A local average in the hard-core lattice gas on the square–hexagon–dodecagon lattice

The infinite square–hexagon–dodecagon lattice has sites A to L in each cell (x,y). The bonds are A–B, A–C, A–L(0,−1), B–D, B–K(1,−1), C–D, C–E, D–F, E–G, E–H, F–I, F–J, G–J(−1,0), G–K, H–I, H–K, I–L, J–L and their translates, where a bare letter means cell 0. Each site holds n = 0 or 1 particles. The Boltzmann weight has a factor (1 − nᵢnⱼ) for each bond and 2^nᵢ for each site. Bound ⟨nᵢ⟩ on site H, averaged over the lattice's symmetries, in any periodic Gibbs state.

Bounds are rounded outwards (lower ones down, upper ones up), and the gaps between them come from the printed numbers.

Averaging over lattice symmetries keeps a state Gibbs. In a Gibbs state any finite set of free sites has Boltzmann probabilities given its boundary (the Dobrushin–Lanford–Ruelle equations), but the boundary's distribution is unknown. So any quantity's average lies between its least and greatest conditional mean, and terms that average to zero by symmetry may be added to it first. The tables give these conditional means, with one boundary state for each distinct row of means, and in each ⟨X⟩ is the wanted average. Boundary states that break an exclusion, or leave the free sites no allowed state, cannot occur and are left out.

Let site 0 = A be free, with the boundary 1 = B, 2 = C, 3 = L(0,−1). Take X = n₀ and Y = (n₁ + n₂ + n₃)/3. By symmetry ⟨X⟩ = ⟨Y⟩.
boundary | odds 0:1 | X | Y | X − (2/3)(X − Y) | X − (2/5)(X − Y)
000 | 1:2 | 2/3 | 0 | 2/9 | 2/5
001 | 1:0 | 0 | 1/3 | 2/9 | 0.133
011 | 1:0 | 0 | 2/3 | 0.444 | 0.267
111 | 1:0 | 0 | 1 | 0.667 | 2/5
X − (2/3)(X − Y) is least at 000 and 001, so ⟨X⟩ ≥ 2/9. X − (2/5)(X − Y) is greatest at 000 and 111, so ⟨X⟩ ≤ 2/5.

Let sites 0 = A and 1 = B be free, with the boundary 2 = C, 3 = L(0,−1), 4 = D, 5 = K(1,−1). Take X = (n₀ + n₁)/2 and Y = (n₂ + n₃ + n₄ + n₅)/4. By symmetry ⟨X⟩ = ⟨Y⟩.
boundary | odds 00:01:10 | X | Y | X − (4/9)(X − Y) | X − (1/8)(X − Y)
0000 | 1:2:2 | 2/5 | 0 | 2/9 | 0.350
0001 | 1:0:2 | 1/3 | 1/4 | 0.296 | 0.323
0011 | 1:0:2 | 1/3 | 1/2 | 0.407 | 17/48
0101 | 1:0:0 | 0 | 1/2 | 2/9 | 0.063
0111 | 1:0:0 | 0 | 3/4 | 0.333 | 0.094
X − (4/9)(X − Y) is least at 0000 and 0101, so ⟨X⟩ ≥ 2/9. X − (1/8)(X − Y) is greatest at 0011, so ⟨X⟩ ≤ 17/48.

Let sites 0 = A, 1 = B and 2 = C be free, with the boundary 3 = L(0,−1), 4 = D, 5 = K(1,−1), 6 = E. Take X = n₀, Y = n₃, V = n₁ and W = n₂. By symmetry ⟨X⟩ = ⟨Y⟩, ⟨X⟩ = ⟨V⟩ and ⟨V⟩ = ⟨W⟩.
boundary | odds 000:001:010:011:100 | X | Y | V | W | X − (9/37)(X − Y) − (12/41)(X − V) − (6/41)(V − W) | X − (2/53)(X − Y) − (14/31)(X − V) − (16/47)(V − W)
0000 | 1:2:2:4:2 | 2/11 | 0 | 6/11 | 6/11 | 0.244 | 0.339
0001 | 1:0:2:0:2 | 2/5 | 0 | 2/5 | 0 | 0.244 | 0.249
0010 | 1:2:0:0:2 | 2/5 | 0 | 0 | 2/5 | 0.244 | 0.340
0011 | 1:0:0:0:2 | 2/3 | 0 | 0 | 0 | 0.309 | 1678/4929
1000 | 1:2:2:4:0 | 0 | 1 | 2/3 | 2/3 | 0.438 | 0.339
1001 | 1:0:2:0:0 | 0 | 1 | 2/3 | 0 | 0.341 | 0.112
1010 | 1:2:0:0:0 | 0 | 1 | 0 | 2/3 | 0.341 | 0.265
1011 | 1:0:0:0:0 | 0 | 1 | 0 | 0 | 9/37 | 0.038
X − (9/37)(X − Y) − (12/41)(X − V) − (6/41)(V − W) is least at 1011, so ⟨X⟩ ≥ 9/37. X − (2/53)(X − Y) − (14/31)(X − V) − (16/47)(V − W) is greatest at 0011, so ⟨X⟩ ≤ 1678/4929.

Using every such identity gives a linear program for the boundary states' probabilities. Each row below adds one set of free sites, which replaces any that it contains. Gaps are relative to |⟨nᵢ⟩|, which is 0.303 at the last row's midpoint.
region added | unknowns | ⟨nᵢ⟩ ≥ | ⟨nᵢ⟩ ≤ | gap | time
each single site | 8 | 0.222 | 0.400 | 59% | 0.01 s
A, B | 7 | 0.222 | 0.353 | 43% | <0.01 s
A, C | 14 | 0.222 | 0.340 | 39% | 0.01 s
L(0,−1), A | 24 | 0.222 | 0.340 | 39% | 0.02 s
A, B, C | 26 | 0.260 | 0.340 | 26% | 0.02 s
K(1,−1), A, B | 40 | 0.270 | 0.340 | 23% | 0.03 s
A, B, C, D | 31 | 0.270 | 0.340 | 23% | 0.02 s
A, B, C, D, E | 32 | 0.285 | 0.318 | 11% | 0.02 s
J(0,−1), L(0,−1), G(1,−1), K(1,−1), A, B | 39 | 0.285 | 0.318 | 11% | 0.03 s
A, B, C, D, E, F, H | 55 | 0.289 | 0.317 | 9.2% | 0.05 s

In row 10, the range is [0.068, 0.621] from one region and its own symmetries alone, [0.285, 0.321] with identities between single sites and [0.289, 0.317] with those between pairs. With the weight 2^(nᵢ) changed to w^(nᵢ), row 10 gives [0.258, 0.272] at w = 5/4, [0.270, 0.290] at w = 3/2, [0.312, 0.356] at w = 3 and [0.334, 0.402] at w = 5.